Completing the square for a quartic potential on the line

(a) A particle on the line has H = −d²/dx² + V with V = x⁴/4 + 9x² + |x| (ħ²/2m = 1). E₀ is its lowest energy. Bound E₀ from below by factorizing H, and from above by a trial state.
(b) As in (a), with V = x⁴/2 + 9x² + |x|.
(c) As in (a), with V = 2x⁴ + 9x² + |x|.

Bounds are rounded outwards (lower ones down, upper ones up). Gaps, and the percentages by which bounds miss, come from the rounded numbers as printed.

(a) The ground state has no node, so work among even states. By symmetry all formulas are written for x > 0.

For real W(x), integrating ‖ψ′ + Wψ‖² by parts gives H = A†A + U, with A = d/dx + W and U = V + W′ − W² (W(0) = 0 leaves no boundary term). As A†A ≥ 0, E₀ ≥ inf U, and a number lies under U if the difference can be written with no negative term.

With W = ax, U = x⁴/4 + (9 − a²)x² + x + a, and inf U is largest near a = 3.19. For W = 51x/16,
  W′ = 51/16 and W² = 2601x²/256
  U = x⁴/4 − 297x²/256 + x + 51/16
  U − 19/6 = x⁴/4 − 297x²/256 + x + 1/48 = x(x − 5/4)²(x/4 + 5/8) + 3x²/256 + 3x/128 + 1/48 ≥ 0
so E₀ ≥ 19/6 > 3.1666.

With W = bx² + ax, U = (1/4 − b²)x⁴ − 2abx³ + (9 − a²)x² + (2b + 1)x + a, and inf U is largest near a = 3.30 and b = −0.228. For W = 33x/10 − 13x²/60,
  W′ = 33/10 − 13x/30 and W² = 169x⁴/3600 − 143x³/100 + 1089x²/100
  U = 731x⁴/3600 + 143x³/100 − 189x²/100 + 17x/30 + 33/10
  U − 329/100 = (x − 3/5)²(731x²/3600 + 5x/3 + 1/36) + 7x³/1000 + 821x²/90000 ≥ 0
so E₀ ≥ 329/100 = 3.29.

Upper bound. The mean energy of any trial state is at least E₀. The state ψ = e^(−a²x²/2) has ⟨xⁿ⁺²⟩/⟨xⁿ⟩ = (n + 1)/(2a²) and ⟨x⟩ = 1/(√π·a), and kinetic energy a²/2. So ⟨H⟩ = a²/2 + 3/(16a⁴) + 9/(2a²) + 1/(√π·a), which has a minimum near a = 1.79, and a = 9/5 gives E₀ ≤ 81/50 + 625/34992 + 25/18 + 5/(9√π) < 3.3402.

So 3.2900 ≤ E₀ ≤ 3.3402, a gap of 1.5% of the zero-point energy. Numerically (uncertified) E₀ ≈ 3.33985. On the same scale the lower bounds 3.1666 and 3.2900 miss it by 5.2% and 1.5%, and the upper by 0.010%. In the numerical state, and for the last W, ⟨A†A⟩ makes up 1% of E₀ − 329/100 and ⟨U − 329/100⟩ the other 99%.

(b) With W = ax, U = x⁴/2 + (9 − a²)x² + x + a, and inf U is largest near a = 3.24. For W = 81x/25,
  W′ = 81/25 and W² = 6561x²/625
  U = x⁴/2 − 936x²/625 + x + 81/25
  U − 81/25 = x⁴/2 − 936x²/625 + x = x(x − 1)²(x/2 + 1) + 3x²/1250 ≥ 0
so E₀ ≥ 81/25 = 3.24.

With W = bx² + ax, U = (1/2 − b²)x⁴ − 2abx³ + (9 − a²)x² + (2b + 1)x + a, and inf U is largest near a = 3.31 and b = −0.206. For W = 53x/16 − 3x²/16,
  W′ = 53/16 − 3x/8 and W² = 9x⁴/256 − 159x³/128 + 2809x²/256
  U = 119x⁴/256 + 159x³/128 − 505x²/256 + 5x/8 + 53/16
  U − 2066/625 = (x − 3/5)²(119x²/256 + 9x/5 + 23/1200) + x²/1200 ≥ 0
so E₀ ≥ 2066/625 = 3.3056.

Upper bound. The state ψ = e^(−a²x²/2) has ⟨xⁿ⁺²⟩/⟨xⁿ⟩ = (n + 1)/(2a²) and ⟨x⟩ = 1/(√π·a), and kinetic energy a²/2. So ⟨H⟩ = a²/2 + 3/(8a⁴) + 9/(2a²) + 1/(√π·a), which has a minimum near a = 1.80, and a = 9/5 gives E₀ ≤ 81/50 + 625/17496 + 25/18 + 5/(9√π) < 3.35805.

So 3.30560 ≤ E₀ ≤ 3.35805, a gap of 1.6% of the zero-point energy. Numerically (uncertified) E₀ ≈ 3.357994. On the same scale the lower bounds 3.24000 and 3.30560 miss it by 3.5% and 1.6%, and the upper by 0.0017%. In the numerical state, and for the last W, ⟨A†A⟩ makes up 1% of E₀ − 2066/625 and ⟨U − 2066/625⟩ the other 99%.

(c) With W = ax, U = 2x⁴ + (9 − a²)x² + x + a, and inf U is largest near a = 3.37. For W = 101x/30,
  W′ = 101/30 and W² = 10201x²/900
  U = 2x⁴ − 2101x²/900 + x + 101/30
  U − 101/30 = 2x⁴ − 2101x²/900 + x = 2x²(x − 2/3)² + (8/3)x(x − 967/1600)² + 24911x/960000 ≥ 0
so E₀ ≥ 101/30 > 3.366.

Upper bound. The state ψ = e^(−a²x²/2) has ⟨xⁿ⁺²⟩/⟨xⁿ⟩ = (n + 1)/(2a²) and ⟨x⟩ = 1/(√π·a), and kinetic energy a²/2. So ⟨H⟩ = a²/2 + 3/(2a⁴) + 9/(2a²) + 1/(√π·a), which has a minimum near a = 1.85, and a = 11/6 gives E₀ ≤ 121/72 + 1944/14641 + 162/121 + 6/(11√π) < 3.460.

So 3.366 ≤ E₀ ≤ 3.460, a gap of 2.7% of the zero-point energy. Numerically (uncertified) E₀ ≈ 3.4583. On the same scale the lower bound misses it by 2.7%, and the upper by 0.049%. In the numerical state, ⟨A†A⟩ makes up 1% of E₀ − 101/30 and ⟨U − 101/30⟩ the other 99%.